Certifying the spin gap of an acyclic C₁₂H₁₄ dication in the Hubbard model

The neutral parent is C₁₂H₁₄, with the SMILES [CH2]C(=C)C(=C)C=CC(=C)C([CH2])=C. Its 12 carbons, numbered in that order, have one π orbital each, and the 11 bonds are 1–2–3, 4–5, 6–7–8–9, 10–11, 2–4, 4–6, 8–10 and 10–12. The Hamiltonian is H = −t Σ hᵢⱼ + U Σ nᵢ↑nᵢ↓, where hᵢⱼ = Σσ (c†ᵢσ cⱼσ + h.c.) hops along a bond. Here t = 1 and U = 1, so energies are in units of t.

For 10 π electrons in this finite lattice model, E(S) is the lowest energy with total spin S. Which spin lies lowest, and by how much?

Bounds are rounded outwards (lower ones down, upper ones up). Gaps and percentages come from the rounded numbers.

The Hückel levels are ±2.152, ±1.945, ±1.268, ±0.896, ±0.421 and 0 (twice), so 10 free electrons close a shell below a gap of 0.421. The table has the first four of the six possible spins.

S | multiplets | free electrons | E(S) ≤ (Lanczos vector)
0 | 169,884 | −13.36 | −11.362
1 | 283,140 | −12.94 | −11.152
2 | 141,570 | −12.05 | −10.551
3 | 30,030 | −10.36 | −9.261

The trial states suggest Δ = E(1) − E(0) ≈ 0.210, but a positive lower bound on Δ needs a lower bound on E(1) above −11.362. We minimize ⟨H⟩ over moments for which ⟨A†B⟩ is a positive semidefinite matrix, and verify the dual solution in interval arithmetic. The sector enters as ⟨A†Z⟩ = 0 for Z = Σnᵢ − 10 and the total Sᶻ − S and S⁺, which annihilate a multiplet's top state. Moments are averaged over the eight permutations of the atoms that preserve H. Rung 0 draws A and B from 1, cᵢσ, nᵢ, nᵢ↑nᵢ↓, cᵢ↑cᵢ↓ and the spins Sᵢ, and each later rung adds a family, all together with adjoints, spin-rotated images and i ↔ j.

rung | added | moments | seconds | E(0) ≥ | E(1) ≥ | Δ ≥ | Δ ≤
0 | – | 186 and 335 | 0.3 | −13.363 | −12.942 | −1.580 | 2.211
1 | nᵢ↓cᵢ↑ on the 12 atoms | 258 and 479 | 0.5 | −11.617 | −11.369 | −0.007 | 0.465
2 | Sᶻᵢcⱼ↑ + S⁻ᵢcⱼ↓ on the 11 bonds | 480 and 939 | 1.7 | −11.454 | −11.286 | 0.076 | 0.302
3 | Sᶻᵢcₖ↑ + S⁻ᵢcₖ↓ on the 14 pairs i, k two bonds apart | 918 and 1897 | 9.0 | −11.398 | −11.229 | 0.133 | 0.246
4 | c†ⱼ↓cᵢ↑cᵢ↓ on the 11 bonds | 1372 and 2838 | 18 | −11.394 | −11.217 | 0.145 | 0.242
5 | nᵢcⱼ↑ on the 11 bonds | 1939 and 3976 | 50 | −11.377 | −11.189 | 0.173 | 0.225

Rung 2 is the first to prove Δ > 0, and the last bracket is 25% as wide as the expected gap. For the other spins, rung 1 without the condition on S⁺ gives E(S) ≥ −10.730 for all S ≥ 2. So the ground state is a singlet, and these bounds put every other spin at least 0.173 higher. The differences of each rung's two lower bounds, 0.248, 0.168, 0.169, 0.177 and 0.188 from rung 1 on, are only estimates. At rung 3, a rotation-invariant mixture with only ⟨S²⟩ ≥ 2 has 918 moments and gives E(1) ≥ −11.398, a loss of 0.169. Keeping Sᶻ = 1 but dropping the condition on S⁺ gives −11.229, with no loss at these digits.

Some uncertified moments at rung 5, beside the symmetry-averaged trial states', are:

moment | S = 0, optimum | S = 0, trial | S = 1, optimum | S = 1, trial
⟨Sᶻ₁⟩ | 0.000 | 0.000 | 0.140 | 0.141
⟨Sᶻ₂⟩ | 0.000 | 0.000 | −0.012 | −0.016
⟨Sᶻ₄⟩ | 0.000 | 0.000 | 0.009 | 0.007
⟨Sᶻ₅⟩ | 0.000 | 0.000 | 0.157 | 0.159
⟨Sᶻ₆⟩ | 0.000 | 0.000 | 0.066 | 0.068
⟨h₁₂⟩ | 1.291 | 1.295 | 1.272 | 1.284
⟨h₂₄⟩ | 0.709 | 0.699 | 0.741 | 0.717
⟨h₄₅⟩ | 1.576 | 1.601 | 1.367 | 1.380
⟨h₄₆⟩ | 0.901 | 0.880 | 1.047 | 1.051
⟨h₆₇⟩ | 1.554 | 1.579 | 1.307 | 1.304
electrons per orbital at −0.896 | 1.958 | 1.960 | 1.914 | 1.958
electrons per orbital at −0.421 | 1.885 | 1.946 | 1.021 | 0.998
electrons per orbital at 0.000 | 0.052 | 0.024 | 0.518 | 0.510
electrons per orbital at 0.421 | 0.052 | 0.047 | 0.032 | 0.022

For other values of U the first rungs give these lower bounds on Δ.

U | E(0) ≤ | E(1) ≤ | difference | rung 1 | rung 2 | rung 3
2 | −9.832 | −9.761 | 0.071 | −0.560 | −0.264 | −0.148
4 | −7.907 | −7.921 | −0.014 | −1.338 | −0.641 | −0.486
8 | −6.241 | −6.250 | −0.009 | −2.031 | −0.852 | −0.687
16 | −5.225 | −5.225 | 0.000 | −2.399 | −0.919 | −0.741